Counting the levels of BeLi⁶⁺ under −8/9 at R = 3

An electron in ℝ³ has H = −½Δ − 4/r_A − 3/r_B in atomic units, with A and B fixed 3 apart. How many states, not counting spin, lie below E = −8/9?

Intervals for energies are rounded outwards (lower ends down, upper ends up). The percentage comes from the printed numbers.

The united atom, of charge 7, has n < 21/4 there, or 1 + 4 + 9 + 16 + 25 = 55 states. The classical phase space holds 43.2. None of this is a proof.

With ξ = (r_A+r_B)/3, η = (r_B−r_A)/3 and axial angular momentum ±m, 2r_Ar_B(H + 8/9) splits into
X = −∂(ξ²−1)∂ + m²/(ξ²−1) + 4(ξ²−1) − 21ξ and Y = −∂(1−η²)∂ + m²/(1−η²) + 4(1−η²) − 3η.
Its positive prefactor keeps the number of negative directions, so each pair of eigenvalues with αᵢ + βⱼ < 0 is one level under −8/9, whose united-atom name has l = j+m and n = i+l+1. On Laguerre and Legendre series X and Y are diagonal plus squares. Dropping all squares gives αᵢ ≥ 4(2i+m+1) − m²/4 − 43.3125 and βⱼ ≥ l(l+1) − 3. Keeping the squares among the first N and L coefficients raises these floors, and setting the other coefficients to zero gives ceilings. That brackets the number of levels at each m:
N | L | m=0 | m=1 | m=2 | m=3 | m≥4 | states | time
0 | 0 | 0–27 | 0–19 | 0–10 | 0–6 | 0–3 | 0–103 | 1 ms
2 | 3 | 6–23 | 5–16 | 4–7 | 2 | 0 | 28–73 | 10 ms
3 | 5 | 12–20 | 8–10 | 5 | 2 | 0 | 42–54 | 10 ms
4 | 7 | 12–15 | 8 | 5 | 2 | 0 | 42–45 | 20 ms
5 | 9 | 13 | 8 | 5 | 2 | 0 | 43 | 20 ms

Here are the eigenvalues, each certified to a unit in its last place, and the last β with which each α has a negative sum. All of them grow with m, so the first empty m ends the list.
m = 0: α = −26.9, −20.1, −12.6, −2.2, 10.5, …; β = 0.7, 4.8, 8.1, 14.1, 22.1, 32.0, …. −26.9 pairs up to 22.1 (1sσ to 5gσ); −20.1 pairs up to 14.1 (2sσ to 5fσ); −12.6 pairs up to 8.1 (3sσ to 5dσ); −2.2 pairs up to 0.7 (4sσ).
m = 1: α = −26.50, −17.96, −8.37, 3.40, …; β = 4.50, 8.51, 14.23, 22.15, 32.10, …. −26.50 pairs up to 22.15 (2pπ to 5gπ); −17.96 pairs up to 14.23 (3pπ to 5fπ); −8.37 pairs up to 4.50 (4pπ).
m = 2: α = −25.6, −15.5, −4.3, …; β = 9.1, 14.7, 22.4, 32.3, …. −25.6 pairs up to 22.4 (3dδ to 5gδ); −15.5 pairs up to 14.7 (4dδ, 5fδ).
m = 3: α = −24.3, −12.9, …; β = 15.4, 22.9, 32.6, …. −24.3 pairs up to 22.9 (4fφ, 5gφ).
m = 4: α = −22.7, …; β = 23.5, …. No sum is negative.
That makes exactly 13 + 2×(8 + 5 + 2) = 43 states.

Compared with the united atom, 5sσ, 5pσ, 5pπ, 5dπ, 5dδ, 5fφ and 5gγ have risen above −8/9. The last level in is 5fδ, in [−0.9172, −0.9171], and the first out is 5dπ, in [−0.8844, −0.8843]. Phase space was 0.47% too high.

At R = 6, X's last terms become 16(ξ²−1) − 42ξ, and Y's 16(1−η²) − 6η.
m = 0: α = −40.13, −29.82, −14.82, 3.61, …; β = 1.75, 11.87, 14.68, 21.11, 28.50, 38.35, 50.25, …. −40.13 pairs up to 38.35 (1sσ to 6hσ); −29.82 pairs up to 28.50 (2sσ to 6gσ); −14.82 pairs up to 14.68 (3sσ to 5dσ).
m = 1: α = −36.8, −23.4, −6.5, …; β = 9.4, 17.0, 21.1, 28.9, 38.6, …. −36.8 pairs up to 28.9 (2pπ to 5gπ); −23.4 pairs up to 21.1 (3pπ to 5fπ).
m = 2: α = −32.730, −17.057, …; β = 17.072, 23.154, 29.745, 39.240, …. −32.730 pairs up to 29.745 (3dδ to 5gδ).
m = 3: α = −28.3, −10.6, …; β = 24.9, 31.5, …. −28.3 pairs up to 24.9 (4fφ).
m = 4: α = −23.5, …; β = 33.8, …. No sum is negative.
That makes exactly 14 + 2×(7 + 3 + 1) = 36 states. From R = 3, the list gains 6hσ and 6gσ but loses 4dδ, 4pπ, 4sσ, 5gφ and 5fδ.

At R = 12, X's last terms become 64(ξ²−1) − 84ξ, and Y's 64(1−η²) − 12η.
m = 0: α = −73.0, −47.5, −17.2, 16.9, …; β = 3.7, 26.1, 33.0, 51.4, 56.6, 68.1, 77.3, …. −73.0 pairs up to 68.1 (1sσ to 6hσ); −47.5 pairs up to 33.0 (2sσ to 4dσ); −17.2 pairs up to 3.7 (3sσ).
m = 1: α = −61.50, −33.38, −1.07, …; β = 19.48, 40.09, 46.25, 61.43, 66.81, …. −61.50 pairs up to 61.43 (2pπ to 5gπ); −33.38 pairs up to 19.48 (3pπ).
m = 2: α = −49.7, −19.3, …; β = 35.2, 53.8, …. −49.7 pairs up to 35.2 (3dδ).
m = 3: α = −37.7, …; β = 50.9, …. No sum is negative.
That makes exactly 10 + 2×(5 + 1) = 22 states. From R = 3, the list gains 6hσ but loses 13 levels.